Rydberg blockade on a 13-site fragment of the face-centred cubic lattice, at detuning Δ = 6

Among 13 atoms, the blockaded pairs are the path 1–2–…–5, the path 9–10–…–13, 1–3, 1–4, 2–5, 3–5, 3–8, 4–7, 4–8, 5–7, 5–8, 6–9, 6–10, 6–11, 7–9, 7–10, 9–11, 9–12, 10–13, 11–13. No such pair may be doubly excited. In units of half the Rabi frequency, H = −Σ σˣᵢ − Δk on the allowed configurations, where k counts excited atoms and Δ = 6. Bound the lowest energy E₀.

Bounds, including those on Hψ/ψ, ⟨k⟩ and the cliques' levels, are rounded outwards (lower ones down, upper ones up). Widths come from the printed bounds.

Keeping the blockade only inside the cliques {1,2}, {3,4,5,8}, {6,9,10,11}, {7}, {12,13} enlarges the space, which can only lower the energy. Each clique is then a superatom whose drive grows as √size, with lowest level −(6 + √(36 + 4×4))/2 > −6.606, −(6 + √(36 + 4×2))/2 > −6.317 and −(6 + √(36 + 4×1))/2 > −6.163, so E₀ ≥ −2×6.606 − 2×6.317 − 6.163 = −32.009.

Off-diagonal elements are ≤ 0, so E₀ ≥ min Hψ/ψ for any ψ > 0 (Barta). The N(k) configurations with k excitations leave at most F(k) atoms free to be excited. Take ψ = 2.4ᵏ. Then Hψ/ψ (last column) is lowest for an excited set that leaves the most free:
k | N | such a set | its free atoms | F | −k/2.4 − 6k − 2.4F ≥
0 | 1 | {} | {1…13} | 13 | −31.2
1 | 13 | {1} | {5…13} | 9 | −28.02
2 | 52 | {1,8} | {6,7,9…13} | 7 | −29.64
3 | 68 | {1,7,8} | {6,11,12,13} | 4 | −28.85
4 | 32 | {1,6,7,8} | {12,13} | 2 | −30.47
5 | 4 | {1,6,7,8,12} | {} | 0 | −32.09
So this ψ gives E₀ ≥ −32.09. From above, ψ = 9.3ᵏ weights the rows by N×86.49ᵏ, mostly k = 4 (8.4%) and k = 5 (91.3%). The unrounded weights give ⟨k⟩ ≥ 4.911, so E₀ ≤ −(6 + 2/9.3)⟨k⟩ ≤ −30.52.

Now let ψ be any function of k. Barta gives E₀ ≥ −31.59 if every ratio r(k) = ψ(k+1)/ψ(k) has F(k)r(k) ≤ 31.59 − 6k − k/r(k−1). Rounding each down:
  r(0) = 31.59/13 → 2.43
  r(1) = (31.59 − 6 − 1/2.43)/9 → 2.797
  r(2) = (31.59 − 12 − 2/2.797)/7 → 2.696
  r(3) = (31.59 − 18 − 3/2.696)/4 → 3.119
  r(4) = (31.59 − 24 − 4/3.119)/2 → 3.153
and finally 31.59 − 30 − 5/3.153 ≈ 0.0042 ≥ 0. This is a tridiagonal eigenproblem with squared off-diagonals (k+1)F(k) = 13, 18, 21, 16, 10. Rayleigh's upper bound replaces F(k) by its mean (k+1)N(k+1)/N(k), giving 13, 2²×52/13 ≈ 16.0, 3²×68/52 ≈ 11.8, 4²×32/68 ≈ 7.53, 5²×4/32 ≈ 3.13.

Or each excited atom brings its own factor:
atoms | neighbours | factor | true occupation ≈
1, 2, 12, 13 | 1: {2,3,4} | 3.16 | 0.48
6, 8 | 6: {9,10,11} | 5.66 | 0.97
7 | 7: {4,5,9,10} | 5.67 | 0.97
3, 11 | 3: {1,2,4,5,8} | 0.15 | <0.0001
4, 5, 9, 10 | 4: {1,3,5,7,8} | 0.31 | <0.0001
Of the 170 configurations, none is worse than the first of these three:
  {3,7,11} excited, none free: −18 − 2/0.15 − 1/5.67 ≥ −31.510
  {3,6,7} excited, {12,13} free: −18 − 1/0.15 − 1/5.66 − 1/5.67 − 2×3.16 ≥ −31.340
  {1,7,8,11} excited, none free: −24 − 1/3.16 − 1/5.67 − 1/5.66 − 1/0.15 ≥ −31.337
So E₀ ≥ −31.510, against −32.09 with one factor.

Barta's and Rayleigh's bounds, each optimized separately, with parameters counted after symmetry and widths relative to the 1.12068 that driving provably gains below −30:
  ψ(k), from the two tridiagonal eigenvalues (5 parameters): [−31.5864, −30.5300], 94%
  a factor per excited atom (5 parameters): [−31.1628, −31.1206], 3.8%
  × a function of k (9 parameters): [−31.1238, −31.1206], 0.29%
  × a factor per free atom (13 parameters, 0.1 s): [−31.120723, −31.120679], 0.0039%
  × second-neighbour pair factors (16 parameters, 0.1 s): [−31.120694, −31.120680], 0.0012%
  eigenvector (all 170 configurations): [−31.120681, −31.120680]

Eigenvectors also give E₀ ≥ −29.9156 at Δ = 5.75 and −32.3291 at 6.25. By concavity in Δ, the ground state's ⟨k⟩ lies between 4(31.12068 − 29.9156) = 4.82032 and 4(32.3291 − 31.12068) = 4.83368. So a measurement finds one of the 4 maximum independent sets with probability ≥ ⟨k⟩ − 4 ≥ 0.82032 (numerically 0.84).